Lower bounds from spin-reflection positivity for an acyclic C₁₀H₁₂ non-Kekulé diradical in the Hubbard model

The molecule is C₁₀H₁₂, with the SMILES [CH2]C=C(C=CC=C)C([CH2])=C. Its 10 carbons, numbered in that order, have one π orbital each, and the nine bonds are 1–2–…–7, 8–9, 3–8 and 8–10. The Hamiltonian is H = −t Σ hᵢⱼ + U Σ nᵢ↑nᵢ↓, where hᵢⱼ = Σσ (c†ᵢσ cⱼσ + h.c.) hops along a bond. Here t = 1 and U = 6, so energies are in units of t.

E(M) is the lowest energy of this finite lattice model with 10 π electrons and Sᶻ = M, that is, with total spin at least M. We certify these energies and the spin gap.

Bounds are rounded outwards (lower ones down, upper ones up), unless marked ≈. Differences and percentages come from the printed numbers.

Atoms 1, 3, 5, 7, 9 and 10 form one sublattice, against four in the other, and we start from half the difference, M = 1. Exchange particles and holes for the down spins, with a sign on one sublattice. A state becomes a 210×210 matrix W, indexed by the occupations a of six up electrons and b of six down holes. H acts as L(W) = TW + WT + D∘W, where T is the spinless hopping, ∘ multiplies entries, and D(a, b) = 36 − 6a·b. The cross term is minus a Gram matrix.

Replacing a Hermitian W by |W| can't raise that term and changes no other, so some lowest state has W₀ ⪰ 0 (Lieb). If W ≻ 0 and L(W) ⪰ eW, then E(1) tr(W₀W) = tr(W₀L(W)) ≥ e tr(W₀W). This matrix form of Barta's bound needs only 210×210 factorizations for 44,100 amplitudes. The Hückel levels are ±2.127, ±1.576, ±1.197, ±0.747 and 0 (twice). W = 1 has L(W) = 2T, so the lowest six give e ≈ 2×(−5.647) = −11.294. The best determinant found gives −2.90771 and a converged Lanczos vector −3.77496. Errors below are measured from the latter, as shares of the correlation energy between the two, 0.86725.

The matrix exp(−βT) is a projected spin-density-wave state, and multiplying its entries by exp(−gD), a Gutzwiller factor, keeps it positive. With tr W² = 1 and δ = 10⁻⁷ added to the diagonal, the largest e and the Rayleigh quotient bracket E(1) (a dash is below −100):

β | g = 0 | g = 0.05 | g = 0.1 | g = 0.2 | g = 0.3
0.15 | [−7.2, −2.1] | [−8.1, −1.7] | [−8.8, −1.3] | [−9.9, −0.8] | [−10.5, −0.4]
0.3 | [−5.4, −3.00] | [−5.7, −2.7] | [−6.9, −2.3] | [−8.6, −1.4] | [−9.7, −0.8]
0.4 | [−15, −2.99] | [−4.71, −3.07] | [−5.8, −2.77] | [−7.9, −1.8] | [−9.3, −1.1]
0.7 | [−72, −1.8] | [−18, −2.98] | [−5.3, −3.32] | [−6.3, −2.7] | [−8.1, −1.7]
1.5 | [–, 1.0] | [−45, −1.4] | [−15, −2.86] | [−6.2, −3.39] | [−7.1, −2.5]
3 | [–, 2.3] | [−57, −0.4] | [−25, −2.1] | [−11.3, −3.34] | [−9.1, −2.6]

The best lower bound here, at β = 0.4 and g = 0.05, errs by 108%, and the best upper bound, at β = 1.5 and g = 0.2, by 44%. Lanczos vectors grown from W = 1 needn't be positive, so δ is tuned for their lower bounds.

steps | least eigenvalue of W | δ | E(1) ≥ | error | E(1) ≤ | error
4 | −0.005 | 0.03 | −5.33 | 179% | −3.119 | 76%
8 | −0.02 | 0.1 | −5.97 | 253% | −3.580 | 22%
12 | −0.01 | 0.1 | −7.49 | 428% | −3.726 | 5.6%
16 | −0.008 | 0.1 | −8.17 | 507% | −3.7668 | 0.94%
24 | −2×10⁻⁴ | 0.001 | −5.87 | 242% | −3.77483 | 0.015%
32 | −6×10⁻⁵ | 3×10⁻⁴ | −4.82 | 121% | −3.77495 | 0.0012%

After 113 Lanczos steps, W's eigenvalues begin 0.660, 0.316, 0.295, 0.231 and 0.189. With δ = 10⁻⁹ it proves −3.77497 ≤ E(1) ≤ −3.77496, in 0.5 s. Other sectors go the same way.

M | size of W | free electrons | E(M) ≥ | E(M) ≤ | E(M) − E(M − 1)
0 | 252 | −11.294 | −3.7750 | −3.7749 | –
1 | 210 | −11.294 | −3.7750 | −3.7749 | [−0.0001, 0.0001]
2 | 120 | −9.800 | −3.2469 | −3.2468 | [0.5280, 0.5282]
3 | 45 | −7.406 | −2.4595 | −2.4594 | [0.7873, 0.7875]
4 | 10 | −4.254 | −1.4296 | −1.4295 | [1.0298, 1.0300]
5 | 1 | 0.000 | 0.0000 | 0.0000 | [1.4295, 1.4296]

So E(1) belongs to a triplet, no state lies more than 0.0001 below it, and the lowest state of higher spin is 0.5280 to 0.5282 above it, against 1.494 for free electrons.